Energy bounds for the spin-½ XXZ chain with correlated random bonds

An infinite chain has spins Sₙ of length ½ (ħ = 1). A bond of type A adds 0.25 (SˣₙSˣₙ₊₁ + SʸₙSʸₙ₊₁) + 0.125 SᶻₙSᶻₙ₊₁ to H, and one of type B adds SˣₙSˣₙ₊₁ + SʸₙSʸₙ₊₁ + 0.5 SᶻₙSᶻₙ₊₁. The letters form a Markov chain: A follows A with probability 1/2, and follows B with probability 1. Bound the ground-state energy per site, e.

Bounds are rounded outwards (lower ones down, upper ones up). Gaps come from the printed bounds.

A and B have frequencies 2/3 and 1/3. Share each term equally among the windows of three spins that hold it. H is the sum of the windows' operators, so e is at least the mean of their lowest levels.

bonds | frequency | operator | lowest level
AA | 1/3 | 0.125 (Sˣ₁Sˣ₂ + Sʸ₁Sʸ₂) + 0.0625 Sᶻ₁Sᶻ₂ + 0.125 (Sˣ₂Sˣ₃ + Sʸ₂Sʸ₃) + 0.0625 Sᶻ₂Sᶻ₃ | −(1 + √33)/64 ≈ −0.10538
AB | 1/3 | 0.125 (Sˣ₁Sˣ₂ + Sʸ₁Sʸ₂) + 0.0625 Sᶻ₁Sᶻ₂ + 0.5 (Sˣ₂Sˣ₃ + Sʸ₂Sʸ₃) + 0.25 Sᶻ₂Sᶻ₃ | −0.31872
BA | 1/3 | 0.5 (Sˣ₁Sˣ₂ + Sʸ₁Sʸ₂) + 0.25 Sᶻ₁Sᶻ₂ + 0.125 (Sˣ₂Sˣ₃ + Sʸ₂Sʸ₃) + 0.0625 Sᶻ₂Sᶻ₃ | −0.31872

So e ≥ −0.2477.

On four spins equal shares give −0.2519. Shares may depend on the word, if they still add up along the chain. These optimized and rounded ones do better:

bonds | frequency | operator | lowest level
AAA | 1/6 | 0.04 (Sˣ₁Sˣ₂ + Sʸ₁Sʸ₂) + 0.02 Sᶻ₁Sᶻ₂ + 0.18 (Sˣ₂Sˣ₃ + Sʸ₂Sʸ₃) + 0.08 Sᶻ₂Sᶻ₃ + 0.03 (Sˣ₃Sˣ₄ + Sʸ₃Sʸ₄) + 0.025 Sᶻ₃Sᶻ₄ | −0.1163
AAB | 1/6 | 0.04 (Sˣ₁Sˣ₂ + Sʸ₁Sʸ₂) + 0.02 Sᶻ₁Sᶻ₂ + 0.22 (Sˣ₂Sˣ₃ + Sʸ₂Sʸ₃) + 0.1 Sᶻ₂Sᶻ₃ + 0.5 (Sˣ₃Sˣ₄ + Sʸ₃Sʸ₄) + 0.24 Sᶻ₃Sᶻ₄ | −0.3534
ABA | 1/3 | 0.01 (Sˣ₃Sˣ₄ + Sʸ₃Sʸ₄) + 0.005 Sᶻ₃Sᶻ₄ | −0.00625
BAA | 1/6 | 0.5 (Sˣ₁Sˣ₂ + Sʸ₁Sʸ₂) + 0.26 Sᶻ₁Sᶻ₂ + 0.2 (Sˣ₂Sˣ₃ + Sʸ₂Sʸ₃) + 0.1 Sᶻ₂Sᶻ₃ + 0.03 (Sˣ₃Sˣ₄ + Sʸ₃Sʸ₄) + 0.025 Sᶻ₃Sᶻ₄ | −0.3515
BAB | 1/6 | 0.5 (Sˣ₁Sˣ₂ + Sʸ₁Sʸ₂) + 0.26 Sᶻ₁Sᶻ₂ + 0.24 (Sˣ₂Sˣ₃ + Sʸ₂Sʸ₃) + 0.12 Sᶻ₂Sᶻ₃ + 0.5 (Sˣ₃Sˣ₄ + Sʸ₃Sʸ₄) + 0.24 Sᶻ₃Sᶻ₄ | −0.6364

So e ≥ −0.2451.

From above, cut the chain into blocks in symmetrized ground states, so that cut bonds average to zero. For example, open blocks have ground energies −0.156 for A, −0.625 for B, −0.339 for AAA, −0.791 for AAB, −0.678 for ABA and −1.256 for BAB. Cuts chosen from left to right, each after seeing the bonds of the longest allowed block and the next bond, give e ≤ −0.225 for blocks of up to 2 spins, −0.2295 for 4, −0.2312 for 6, −0.2320 for 8 and −0.2324 for 10.

In the optimized lower bounds below, each window may pass to the next any operator on their common spins, which can beat the shares printed above. A gap is the distance to −0.2324, as a fraction of |e| ≈ 0.2324.

spins | words | equal shares | gap | optimized | gap | time
3 | 3 | −0.2477 | 6.6% | −0.2477 | 6.6% | 0.1 s
4 | 5 | −0.2519 | 8.4% | −0.244 | 5.0% | 0.3 s
5 | 8 | −0.244 | 5.0% | −0.2373 | 2.1% | 0.7 s
6 | 13 | −0.244 | 5.0% | −0.2363 | 1.7% | 3 s

Hence −0.2363 ≤ e ≤ −0.2324. The lower bound comes from the optimized windows of six spins in this table, by a separate certificate that is not printed. As an uncertified estimate, a matrix-product state on a typical sample of 1500 bonds has −0.234 per site.